Do 5dσ and 5gσ cross in NBe¹⁰⁺?

An electron in ℝ³ has H = −½Δ − 7/r_A − 4/r_B in atomic units, with A and B fixed R apart. In ξ = (r_A+r_B)/R and η = (r_B−r_A)/R, the level 5dσ has axial angular momentum m = 0, 2 nodes in ξ and 2 nodes in η, and 5gσ has m = 0, no node in ξ and 4 nodes in η (the names are those of the united atom). Are their energies E(R) ever equal?

Bounds are rounded outwards (lower ones down, upper ones up). The column "apart by at least" and the percentage come from the printed bounds.

5dσ starts from charge 11's 5d as −121/50 − 0.5163R². 3sσ, 4pσ and 5dσ never cross, so at large R they end at −49/18 (n = 3 on A), −49/32 (n = 4 on A) and −49/50 (n = 5 on A), 5dσ with parabolic numbers n₁ = 2, n₂ = 2. There it is about −49/50 − 4/R.
5gσ starts from charge 11's 5g as −121/50 − 0.07822R². 1sσ, 2pσ, 3dσ, 4fσ and 5gσ never cross, so at large R they end at −49/2 (n = 1 on A), −8 (n = 1 on B), −49/8 (n = 2 on A), −49/18 (n = 3 on A) and −2 (n = 2 on B), 5gσ with parabolic numbers n₁ = 0, n₂ = 1. There it is about −2 − 7/R − 21/(4R²).
These series put 5dσ lower at small R and 5gσ lower at large R.

With E = −2p²/R², 2r_Ar_B(H−E) is the sum of X = −∂(ξ²−1)∂ + p²(ξ²−1) − 11Rξ on ξ > 1 and Y = −∂(1−η²)∂ + p²(1−η²) − 3Rη on |η| < 1. 5dσ pairs X's third eigenvalue α with Y's third β, and 5gσ the lowest with the fifth. As α + β grows with p and vanishes at the level, a level is above a trial energy exactly when its α + β > 0 there. On Laguerre and Legendre series, X and Y are diagonal plus a sum of squares. Dropping the squares beyond a cut gives exact floors under α and β, and zeroing the coefficients beyond it gives ceilings.
At R = 1.3 and p = 1.5, 5dσ has α ≤ −8.0 and β ≤ 7.4, so α + β ≤ −0.6; 5gσ has α ≥ −20.6 and β ≥ 21.2, so α + β ≥ 0.6. So 5dσ < −2(1.5/1.3)² < 5gσ.
At R = 2 and p = 2.35, 5dσ has α ≥ −8 and β ≥ 9, so α + β ≥ 1; 5gσ has α ≤ −23.8 and β ≤ 23.0, so α + β ≤ −0.8. So 5gσ < −2(2.35/2)² < 5dσ.
Hence they cross between 1.3 and 2. At 2, cuts at N Laguerre and L Legendre terms give:
N | L | 5gσ | 5dσ | apart by at least | time
4 | 6 | [−3.30, −2.87] | [−2.60, −2.58] | 0.27 | 6 ms
4 | 8 | [−2.922, −2.917] | [−2.596, −2.583] | 0.321 | 6 ms

Bisecting [1.3, 2], with cuts that enclose each level to 1/30 of their difference before rounding:
R | 5dσ | 5gσ | lower | N, L (each the larger of the two levels')
1.6 | [−2.701, −2.700] | [−2.684, −2.683] | 5dσ | 5, 9
1.8 | [−2.65, −2.64] | [−2.79, −2.78] | 5gσ | 5, 8
1.7 | [−2.674, −2.673] | [−2.733, −2.731] | 5gσ | 5, 8
1.65 | [−2.688, −2.687] | [−2.708, −2.706] | 5gσ | 5, 9
1.62 | [−2.6950, −2.6949] | [−2.6930, −2.6928] | 5dσ | 5, 9
1.64 | [−2.690, −2.689] | [−2.703, −2.702] | 5gσ | 5, 9
1.63 | [−2.6925, −2.6923] | [−2.6976, −2.6974] | 5gσ | 5, 9
1.625 | [−2.6937, −2.6936] | [−2.6952, −2.6951] | 5gσ | 5, 9
A crossing lies in [1.62, 1.625], a range of 0.31%. The product RE falls as R grows, by the virial theorem, so the energy there is between 1.625×(−2.6937)/1.62 ≥ −2.703 and 1.62×(−2.6949)/1.625 ≤ −2.686, using long cuts for 5dσ's floor at 1.625 and its ceiling at 1.62.

There, uncertified, 5dσ has kinetic energy 2.27, ⟨ξ⟩ = 2.20 and ⟨η⟩ = −0.23 in its eigenfunctions of X and Y, and 5gσ has 3.44, 2.19 and −0.06, so the slopes differ by 1.17/1.62 ≈ 0.72. Both have m = 0, yet the non-crossing rule fails, because α is a further conserved quantity: about −8.17 for 5dσ and −21.9 for 5gσ.

Since RE falls, on a stretch [x, y] the difference 5dσ − 5gσ is at least (y × 5dσ's floor at y − x × 5gσ's ceiling at x)/y:
on [2.9, 4], (2.9×3.5 − 4×2.1)/4 ≥ 0.437;
on [2.33, 2.9], (2.33×3.1 − 2.9×2.4)/2.9 ≥ 0.0906;
on [2.08, 2.33], (2.08×2.97 − 2.33×2.5)/2.33 ≥ 0.151;
on [2, 2.08], (2×2.91 − 2.08×2.57)/2.08 ≥ 0.228.
That excludes a crossing from 2 to 4.